Spin conditions in density-matrix bounds: nitramide (N₂H₂O₂) with N1–N2 at 2 Å, (6e, 5o)

The model geometry is planar C2v, with these bond lengths in Å: N1–N2 1.35; N2–O1, N2–O2 1.21; N1–H1, N1–H2 1.01. Angles: O1–N2–N1 116°, H1–N1–N2 117°. From there N1–N2 is set to 2 Å, the pieces moving rigidly. H is the Coulomb Hamiltonian of 6 electrons in the 5 natural orbitals of a CASSCF/cc-pVDZ solution, averaged equally over ³B₂ and ¹A₁, with 13 inner orbitals (7 a₁, 1 b₁, 5 b₂) kept full. This finite model is defined by its integrals in double precision, and its lower bounds say nothing about the continuum.

Orbitals (C2v labels; main atomic weights):
1 (b₁): π(N–O); N2 2p 60%, O 2p 40%
2 (a₁): σ(N1–N2); N1 2p 42%, N2 2p 30%
3 (a₂): nonbonding π; O 2p 99%
4 (b₁): π*(N–O); O 2p 59%, N2 2p 40%
5 (a₁): σ*(N1–N2); N1 2p 41%, N2 2p 25%, N2 2s 12%

The determinant Φ with occupations |22110⟩ and unpaired spins up lies at −259.4254 hartree. E is H's lowest triplet eigenvalue, in millihartree (mEh) from there, and −E will be called the correlation energy. How much does each way of imposing the spin tighten the lower bound, and can the bounds order the triplet and the singlet of this H?

Energy bounds are rounded outwards (lower ones down, upper ones up), unless marked ≈. The gaps and percentages that follow come from the printed numbers, and are rounded up where marked ≤.

⟨H⟩ is linear in the one- and two-electron density matrices (the moments), so its minimum under conditions that every state obeys is a lower bound, here certified in interval arithmetic. The minimizing moments are called the optimum. With annihilators a, occupations n = a†a and their total N, ⟨B†B⟩ ≥ 0 for any linear combination B of monomials aa (D), a†a† (Q) or a†a (G). For aaa (T1) or a†aa (T2), the three-electron terms cancel in ⟨B†B + BB†⟩ ≥ 0. T2′ is ⟨B†B + CC†⟩ ≥ 0, where C is of type a†aa and B adds single annihilators to it.

Full CI (12 ³B₂ functions) gives a state Ψ with the leading weights |22110⟩ 0.9007, |20112⟩ 0.0807, |21111⟩ 0.0161, |11121⟩ 0.0016, |12120⟩ 0.0005, |12102⟩ 0.0003 and occupations 1.997, 1.821, 1.000, 1.002, 0.180. Ψ proves E ≤ −63.735 and is numerically exact, so a lower bound's gap to that is its own slack. The lowest singlet (¹A₁, led by |22200⟩ 0.850, |20202⟩ 0.077) is at most −197.358 and the lowest quintet (⁵B₂, led by |21111⟩ 1.00) is at most 69.8.

With only ⟨X(N − 6)⟩ = 0, for X = 1 or a†a, every spin is admitted, so the singlet caps the bound at −197.358. ⟨X(S_z − 1)⟩ = 0 admits every S ≥ 1. ⟨S²⟩ = 2 on spin-averaged moments admits mixtures, such as 2/3 singlet and 1/3 quintet (2/3×0 + 1/3×6 = 2). Those trial states give 2/3×(−197.358) + 1/3×69.8 ≈ −108.3, which is below E and caps that bound. One can also fix ⟨S²⟩ together with any S_z of the triplet. In the top component, S_z = 1, which is Ψ's and has 4 ↑ and 2 ↓ electrons, ⟨S₋S₊⟩ = 2 − 1×2 = 0, so ⟨XS₊⟩ = 0 as well.

Lower bounds on E, with gaps over the correlation energy:
imposed | moments | DQG | DQG+T1 | DQG+T1+T2′ | seconds | ⟨S²⟩ at DQG
no spin | 70 | −201.1 (216%) | −198.7 (212%) | −197.5 (210%) | 0.05/0.08/0.2 | 0.01
S², averaged | 70 | −126.5 (98%) | −112.2 (76%) | −109.2 (71%) | 0.05/0.08/0.2 | 2.00
S_z = 1 alone | 153 | −63.921 (0.29%) | −63.736 (≤ 0.0016%) | −63.736 (≤ 0.0016%) | 0.1/0.2/0.5 | 2.00
S², S_z = 0 | 153 | −126.5 (98%) | −112.1 (76%) | −109.1 (71%) | 0.09/0.1/0.4 | 2.00
S², S_z = 1, S₊ | 153 | −63.914 (0.28%) | −63.736 (≤ 0.0016%) | −63.736 (≤ 0.0016%) | 0.1/0.2/0.4 | 2.00

The top component closes 99.7% of the averaged DQG gap. In a true triplet, the projection theorem gives that component's n↑, n↓ = n/2 ± 1/2 ⟨s·S⟩ for an orbital with occupation n and spin s. At the DQG optima (uncertified):
orbital | n↑, n↓ in Ψ | top component | averaged n | averaged ⟨s·S⟩ | implied n↑, n↓
1 | 0.999, 0.998 | 0.999, 0.997 | 1.970 | 0.000 | 0.985, 0.985
2 | 0.916, 0.905 | 0.917, 0.903 | 1.594 | 0.429 | 1.012, 0.583
3 | 0.998, 0.002 | 0.998, 0.003 | 1.546 | 0.559 | 1.053, 0.494
4 | 0.994, 0.008 | 0.991, 0.009 | 0.431 | 0.517 | 0.474, −0.043
5 | 0.093, 0.087 | 0.095, 0.087 | 0.459 | 0.495 | 0.477, −0.018
No triplet has n₂↑ = 1.012, n₃↑ = 1.053, n₄↓ = −0.043 or n₅↓ = −0.018.

Even in the top component, the DQG optimum violates T1, for example on orbitals 1 [π(N–O)], 2 [σ(N1–N2)], 4 [π*(N–O)] and 5 [σ*(N1–N2)]. Take B₁ = a₂↓a₂↑a₁↓, B₂ = a₅↑a₄↓a₂↓ and B₃ = a₅↓a₄↓a₂↑ (braces are anticommutators).
rounded mean of | Ψ | DQG
{B₁†, B₁} = n₁↓n₂↑n₂↓ + (1−n₁↓)(1−n₂↑)(1−n₂↓) = 1 − n₁↓ − n₂↑ − n₂↓ + n₁↓n₂↑ + n₁↓n₂↓ + n₂↑n₂↓ | 0.90069 | 0.89962
{B₂†, B₂} = n₂↓n₄↓n₅↑ + (1−n₂↓)(1−n₄↓)(1−n₅↑) | 0.00696 | 0.00718
{B₃†, B₃} = n₂↑n₄↓n₅↓ + (1−n₂↑)(1−n₄↓)(1−n₅↓) | 0.00222 | 0.00211
{B₁†, B₂} = [n₂↓ + (1−n₂↓)]a†₁↓a†₂↑a₅↑a₄↓ = a†₁↓a†₂↑a₅↑a₄↓ | 0.02976 | 0.03350
{B₁†, B₃} = −[n₂↑ + (1−n₂↑)]a†₁↓a†₂↓a₅↓a₄↓ = −a†₁↓a†₂↓a₅↓a₄↓ | −0.01329 | −0.01816
{B₂†, B₃} = [n₄↓ + (1−n₄↓)]a†₂↓a†₅↑a₅↓a₂↑ = a†₂↓a†₅↑a₅↓a₂↑ | 0.00304 | 0.00304
For B = B₁ − 11B₂ + 18B₃, the last column gives ⟨B†B + BB†⟩ = 0.89962 + 121×0.00718 + 324×0.00211 − 22×0.03350 − 36×0.01816 − 396×0.00304 = −0.14256, against 0.12513 in Ψ. Alone, this 3×3 block gives E ≥ −63.873, closing 23% of the gap.

There too, the DQG optimum violates T2, for example on orbitals 1 [π(N–O)], 2 [σ(N1–N2)], 4 [π*(N–O)] and 5 [σ*(N1–N2)]. Take B₁ = a†₂↑a₅↓a₄↓, B₂ = a†₅↑a₅↓a₁↓ and B₃ = a†₂↑a₂↓a₁↓.
rounded mean of | Ψ | DQG
{B₁†, B₁} = (1−n₂↑)n₄↓n₅↓ + n₂↑(1−n₄↓)(1−n₅↓) = n₂↑ − n₂↑n₄↓ − n₂↑n₅↓ + n₄↓n₅↓ | 0.90257 | 0.90280
{B₂†, B₂} = n₁↓(1−n₅↑)n₅↓ + (1−n₁↓)n₅↑(1−n₅↓) | 0.00698 | 0.00720
{B₃†, B₃} = n₁↓(1−n₂↑)n₂↓ + (1−n₁↓)n₂↑(1−n₂↓) | 0.00223 | 0.00213
{B₁†, B₂} = −[n₅↓ + (1−n₅↓)]a†₄↓a†₅↑a₂↑a₁↓ = −a†₄↓a†₅↑a₂↑a₁↓ | −0.02976 | −0.03350
{B₁†, B₃} = [(1−n₂↑) + n₂↑]a†₄↓a†₅↓a₂↓a₁↓ = a†₄↓a†₅↓a₂↓a₁↓ | 0.01329 | 0.01816
{B₂†, B₃} = [n₁↓ + (1−n₁↓)]a†₂↑a†₅↓a₅↑a₂↓ = a†₂↑a†₅↓a₅↑a₂↓ | 0.00304 | 0.00304
For B = B₁ + 11B₂ − 18B₃, the last column gives ⟨B†B + BB†⟩ = 0.90280 + 121×0.00720 + 324×0.00213 − 22×0.03350 − 36×0.01816 − 396×0.00304 = −0.13048, against 0.13267 in Ψ. Alone, this 3×3 block gives E ≥ −63.881, closing 18% of the gap.

With averaged moments, the DQG optimum violates T1, for example on orbitals 2 [σ(N1–N2)], 3 [nonbonding π] and 5 [σ*(N1–N2)]. Take B₁ = a₅↓a₃↑a₂↑ and B₂ = a₅↑a₃↓a₂↑.
rounded mean of | averaged Ψ | DQG
{B₁†, B₁} = n₂↑n₃↑n₅↓ + (1−n₂↑)(1−n₃↑)(1−n₅↓) = 1 − n₂↑ − n₃↑ − n₅↓ + n₂↑n₃↑ + n₂↑n₅↓ + n₃↑n₅↓ | 0.005 | 0.050
{B₂†, B₂} = n₂↑n₃↓n₅↑ + (1−n₂↑)(1−n₃↓)(1−n₅↑) | 0.007 | 0.020
{B₁†, B₂} = [n₂↑ + (1−n₂↑)]a†₃↑a†₅↓a₅↑a₃↓ = a†₃↑a†₅↓a₅↑a₃↓ | −0.002 | 0.074
In the last column the cross term's size exceeds the Cauchy–Schwarz limit √(0.050×0.020) = 0.032. For B = B₁ − B₂, ⟨B†B + BB†⟩ = 0.050 + 0.020 − 2×0.074 = −0.078, against 0.016 in the averaged Ψ.

The singlet is bounded with averaged moments and ⟨S²⟩ = 0. With the top component's bounds and the two trial energies, that encloses its height above the triplet.
conditions | singlet ≥ | at least | at most
DQG | −200.43 | −200.43 − (−63.735) = −136.695 | −197.358 − (−63.914) = −133.444
DQG+T1 | −198.588 | −198.588 − (−63.735) = −134.853 | −197.358 − (−63.736) = −133.622
DQG+T1+T2′ | −197.422 | −197.422 − (−63.735) = −133.687 | −197.358 − (−63.736) = −133.622
DQG proves that the singlet is the lower of the two in these orbitals, and the last rung pins the splitting to a width of 0.065, or 0.049% of the trial energies' difference.